Stability against breakup of a trion on a neutral donor with hole mass 8 and electron mass 1 in a plane

Five point charges move in a continuous plane, with H = Σ pᵢ²/2mᵢ + Σᵢ<ⱼ qᵢqⱼ/rᵢⱼ and ħ = 1. Particles 1 to 5 have charges +1, +1, −1, −1, −1 and masses ∞, 8, 1, 1, 1. E is the bottom of the spectrum. No exclusion principle is imposed, as if identical particles were bosons or all had different internal states. Labels such as 13 name groups of particles. Is there a bound state, and by how much?

All bounds are rounded outwards (lower ones down, upper ones up). Percentages come from the printed numbers and, except the first trial function's, are rounded down.

By the HVZ theorem the continuum starts at the lowest breakup into two fragments. A trial energy proves binding only against lower bounds on those. A fragment with no attraction counts as 0, and a pair with attraction −g/r and ν = 1/mᵢ + 1/mⱼ has −2g²/ν. Triples are bounded below by a verified local energy (Barta) or by their pairs, and quadruples by a splitting into triples. Upper bounds come from Gaussians or from their own breakups. Rounded outwards:
13, 14, 15: g = 1, ν = 1, energy −2
23, 24, 25: g = 1, ν = 1.125, energy [−1.7778, −1.7777]
123, 124, 125: [−2.3849, −2.3576], at least 17% below its pair 13
134, 135, 145: [−2.2576, −2.2402], at least 12% below its pair 13
234, 235, 245: [−1.9989, −1.9833], at least 11% below its pair 23
1234, 1235, 1245: [−5.6506, −4.4887]
1345: [−3.0067, −2.2402]
2345: [−2.6733, −1.9833]

The breakups, up to symmetry, are:
fragments | their charges | energy
1234 + 5 | 0, −1 | [−5.6506, −4.4887]
134 + 25 | −1, 0 | [−4.0354, −4.0179]
234 + 15 | −1, 0 | [−3.9989, −3.9833]
123 + 45 | +1, −2 | [−2.3849, −2.3576]
1345 + 2 | −2, +1 | [−3.0067, −2.2402]
2345 + 1 | −2, +1 | [−2.6733, −1.9833]
345 + 12 | −3, +2 | 0
The lowest is 1234 + 5.

A first trial function is exp(−Σ aᵢⱼrᵢⱼ²), with a₁₃ = a₁₄ = a₁₅ = 0.41, a₂₃ = a₂₄ = a₂₅ = 0.35 and the rest zero. Its kinetic energy is Σaν ≈ (3 × 0.41 × 1 + 3 × 0.35 × 1.125) ≈ 2.41. Each ⟨1/r⟩ is √(2π/Ω), where Ω is the pair's resistance in a network of conductances aᵢⱼ: Ω₁₂ = 1.765, Ω₁₃ = Ω₁₄ = Ω₁₅ = 1.690, Ω₂₃ = Ω₂₄ = Ω₂₅ = 1.830, Ω₃₄ = Ω₃₅ = Ω₄₅ = 2.632. The potential energy is 1.887 − 3 × 1.928 − 3 × 1.853 + 3 × 1.545 ≈ −4.82. The total, about −2.41, is 57% short of −5.6506.

Sums of such Gaussians, symmetrized and with every aᵢⱼ locally optimized as a random search adds terms, under a growing cap on their widths, give in ball arithmetic the upper bounds U. Margins are relative, and rounded down.
Gaussians | U | margin below −5.6506 | below −4.4887 (no proof) | seconds
1 | −3.54 | −37.4% | −21.2% | 0.02
4 | −4.58 | −19.0% | 2.03% | 0.09
12 | −4.95 | −12.4% | 10.2% | 0.8
35 | −5.0227 | −11.2% | 11.8% | 2.6
100 | −5.0390 | −10.9% | 12.2% | 7.7
300 | −5.0413 | −10.8% | 12.3% | 45

The best U is 0.55 below the fragments' own upper bound, but two upper bounds prove nothing. Binding stays unproved until 1234 + 5 can be shown to lie above −5.0413. A separate splitting of H into triples gives E ≥ −8.481, so the binding energy is at most 4.00.

In the last trial state (⟨1/r⟩ is rounded so as to raise the energy, and ⟨r⟩ is uncertified):
pairs | qᵢqⱼ | ⟨1/r⟩ | ⟨r⟩ | ⟨r⟩ of the pair alone
12 | +1 | 2.1180 | 0.582 | –
13, 14, 15 | −1 | 2.9044 | 0.712 | 0.500
23, 24, 25 | −1 | 2.7039 | 0.747 | 0.563
34, 35, 45 | +1 | 1.5416 | 1.06 | –